Choosing moments to bound the energy of a 12-site piece of the triangular lattice in the attractive Hubbard model

The sites, with one orbital each, lie on a triangular grid:

   1           2
 3   4   5   6   7
   8       9
    10  11
  12

The 16 nearest-neighbour bonds are 3–4–5–6–7, 10–11, 1–3, 1–4, 2–6, 2–7, 3–8, 4–8, 5–9, 6–9, 8–10, 9–11 and 10–12. The Hamiltonian is H = −t Σ hᵢⱼ + Σ εᵢnᵢ + U Σ nᵢ↑nᵢ↓, where hᵢⱼ = Σσ (c†ᵢσ cⱼσ + h.c.) hops along a bond. Here t = 1 and U = −2, so energies are in units of t. The site energy εᵢ is −1 on site 5, and 0 elsewhere.

E₀ is the lowest energy of this finite lattice model with 12 electrons. Which of 11 families of constraints raise a lower bound on it most cheaply?

Bounds are rounded outwards (lower ones down, upper ones up), and in the table of candidates, shares between 1.5% and 2% are rounded down. Unless stated otherwise, gaps and percentages come from the printed numbers.

The one-electron levels are −3.158, −2.497, −1.652, −1.352, −0.360, 0, 0.658, 1, 1.175, 1.335, 1.711 and 2.140, so 12 free electrons close a shell below a gap of 0.658, at a total of −18.04. With the interaction, the best determinant found gives E₀ ≤ −24.765, and a Lanczos vector of spin 0 over 853,776 determinants gives E₀ ≤ −25.300. Their difference, 0.535, serves as the correlation energy.

A ground state makes the matrix ⟨A†B⟩ positive semidefinite for A, B in any list of operators, and has ⟨A†(Σnᵢ − 12)⟩ = 0, so the least ⟨H⟩ under these conditions is a lower bound. The first list has 1, cᵢσ, nᵢ, nᵢ↑nᵢ↓, cᵢ↑cᵢ↓, the spins Sᵢ and their adjoints. Averaging over spin rotations and the symmetry (2↔7) leaves 413 unknown moments, and the bound is −30.039, which up to rounding is the free value plus U for six pairs. No state has the optimal moments found. They make site 10 empty, single and double with probabilities p₀ = 0.504, p₁ = 0.000 and p₂ = 0.496, for which Cauchy–Schwarz limits √(⟨h₈,₁₀⟩² + ⟨h₁₀,₁₁⟩² + ⟨h₁₀,₁₂⟩²) to √(8p₁)(√p₀ + √p₂) = 0.00, yet they have √(1.015² + 0.889² + 1.408²) = 1.95.

At site 3 the equations of motion are
  [c₃↑, H] = −c₁↑ − c₄↑ − c₈↑ − 2n₃↓c₃↑,
  [n₃↓c₃↑, H] = −2n₃↓c₃↑ − (n₃↓c₁↑ − S⁻₃c₁↓ + c†₁↓c₃↑c₃↓) − (n₃↓c₄↑ − S⁻₃c₄↓ + c†₄↓c₃↑c₃↓) − (n₃↓c₈↑ − S⁻₃c₈↓ + c†₈↓c₃↑c₃↓).
They suggest some of these 11 candidates, each taken together with adjoints, spin-rotated images and i ↔ j:
- Hubbard operators: nᵢ↓cᵢ↑ on the 12 sites
- hops: Σσ c†ᵢσ cⱼσ on the 16 bonds
- triplet pairs: cᵢ↑cⱼ↑ on the 16 bonds
- spin-dressed electrons: Sᶻᵢcⱼ↑ + S⁻ᵢcⱼ↓ on the 16 bonds
- charge-dressed electrons: nᵢcⱼ↑ on the 16 bonds
- pair-dressed holes: c†ⱼ↓cᵢ↑cᵢ↓ on the 16 bonds
- exchange operators: Sᵢ·Sⱼ on the 16 bonds
- distant pairs: cᵢσ cₖσ′ on the 18 pairs i, k two bonds apart
- two-site density matrices: ρ ⪰ 0 on the 16 bonds
- three-site density matrices: ρ ⪰ 0 on the 23 connected triples
- stationarity conditions: ⟨[H, A†B]⟩ = 0, true of any eigenstate, for A and B of the form cᵢ↑ or nᵢ↓cᵢ↑

Each round tries every candidate left. The table gives the share of the remaining gap that it closes, and in brackets the moments that it adds. Of those that close at least 2% and a third of the round's largest share, the best per added moment is kept. A row ends when its family is kept, and too large means over 3500 moments. Nothing tried in round 5 reaches 2%, so we stop there. Figures for sets whose bounds aren't printed use unrounded values.

candidate | round 1 | round 2 | round 3 | round 4 | round 5
Hubbard operators | 91% (167) | 84% (123)
hops | 52% (502) | 22% (473) | 1.7% (473) | 0.2% (417) | <0.1% (389)
triplet pairs | 0% (93) | 4% (93) | 0.4% (93) | 0% (93) | 0% (93)
spin-dressed electrons | 57% (678) | 24% (634) | 43% (877) | 39% (1451) | too large
charge-dressed electrons | 0% (669) | 17% (625) | 46% (868)
pair-dressed holes | 0% (636) | 27% (607) | 28% (871) | 51% (1451)
exchange operators | 0% (369) | 1% (369) | 0.1% (369) | 0% (369) | 0% (369)
distant pairs | 0% (424) | 0.1% (424) | 0% (392) | 0% (392) | <0.1% (322)
two-site density matrices | 44% (44)
three-site density matrices | 72% (1494) | 49% (1450) | 26% (1402) | 15% (1168) | too large
stationarity conditions | 0% (221) | 2% (207) | 1.8% (162) | 1.9% (162) | 1.8% (162)

round | added | moments | largest block | seconds for the kept set | E₀ ≥ | gap/correlation energy
1 | two-site density matrices | 457 | 22 | 0.2 | −27.963 | 498%
2 | Hubbard operators | 580 | 22 | 0.4 | −25.723 | 79%
3 | charge-dressed electrons | 1448 | 51 | 1.3 | −25.529 | 43%
4 | pair-dressed holes | 2899 | 80 | 8.9 | −25.413 | 21%

The pair-dressed holes work together with the two-site density matrices: they raise the bound by under 0.001 in round 1, but by 0.717 in round 2. Once the two-site density matrices are in, the gain from spin-dressed electrons falls from 2.696 to 0.646. Leaving one family out of the final set multiplies its gap by 1.00 (two-site density matrices), 14 (Hubbard operators), 2.7 (charge-dressed electrons) and 2.0 (pair-dressed holes).

Here are some uncertified moments of the optima found, beside the symmetry-averaged trial state's.

moment | round 1 | round 2 | round 4 | trial state
⟨n₁⟩ | 1.323 | 1.176 | 1.286 | 1.332
⟨n₂⟩ | 0.831 | 0.793 | 0.751 | 0.746
⟨n₃⟩ | 0.743 | 0.683 | 0.618 | 0.589
⟨n₄⟩ | 0.733 | 0.669 | 0.626 | 0.602
⟨n₅⟩ | 1.366 | 1.577 | 1.589 | 1.592
⟨n₁↑n₁↓⟩ | 0.596 | 0.475 | 0.497 | 0.508
⟨n₂↑n₂↓⟩ | 0.294 | 0.240 | 0.206 | 0.201
⟨n₃↑n₃↓⟩ | 0.291 | 0.193 | 0.144 | 0.126
⟨n₄↑n₄↓⟩ | 0.293 | 0.173 | 0.136 | 0.121
⟨n₅↑n₅↓⟩ | 0.643 | 0.670 | 0.662 | 0.657
⟨h₁₃⟩ | 1.103 | 1.101 | 1.121 | 1.132
⟨h₁₄⟩ | 0.839 | 0.881 | 0.881 | 0.895
⟨h₂₆⟩ | 1.030 | 1.054 | 1.089 | 1.103
⟨h₂₇⟩ | 1.422 | 1.401 | 1.412 | 1.413
⟨h₃₄⟩ | 0.940 | 0.974 | 0.995 | 0.992

The mean occupations per one-electron orbital, each rounded on its own, are:

level | round 1 | round 2 | round 4 | trial state
−3.158 | 1.998 | 1.986 | 1.974 | 1.972
−2.497 | 1.995 | 1.980 | 1.966 | 1.963
−1.652 | 1.986 | 1.968 | 1.958 | 1.952
−1.352 | 1.993 | 1.949 | 1.936 | 1.938
−0.360 | 1.952 | 1.841 | 1.903 | 1.916
0.000 | 1.852 | 1.600 | 1.852 | 1.931
0.658 | 0.048 | 0.324 | 0.166 | 0.092
1.000 | 0.121 | 0.092 | 0.044 | 0.039
1.175 | 0.019 | 0.115 | 0.091 | 0.076
1.335 | 0.021 | 0.069 | 0.045 | 0.044
1.711 | 0.004 | 0.043 | 0.030 | 0.033
2.140 | 0.013 | 0.034 | 0.035 | 0.044

With the multipliers checked in interval arithmetic, the families kept give −25.413 ≤ E₀ ≤ −25.300. For other values of U, here is the bracket with the first list and Hubbard operators, and the share of it that one more family closes. Families that would need 1800 moments or more in the original model are left out.

U | −8 | 1 | 2 | 4 | 8 | 16
E₀ ≤ | −54.645 | −15.000 | −12.368 | −8.582 | −5.280 | −3.234
E₀ ≥ | −55.908 | −15.227 | −13.231 | −10.539 | −7.436 | −4.729
hops | 0% | 0% | 3% | 1% | 1% | 1%
triplet pairs | 0% | 0% | 0% | 0% | 0% | 0%
spin-dressed electrons | 22% | 69% | 67% | 62% | 68% | 74%
charge-dressed electrons | 50% | 40% | 27% | 21% | 20% | 17%
pair-dressed holes | 28% | 18% | 12% | 10% | 8% | 6%
exchange operators | 0% | 0% | 0% | 0% | 0% | 0%
distant pairs | 0% | 0% | 0% | 0% | 0% | 0%
two-site density matrices | 8% | 1% | 8% | 8% | 9% | 11%
stationarity conditions | 3% | 0.5% | 0.2% | <0.1% | 0% | 0%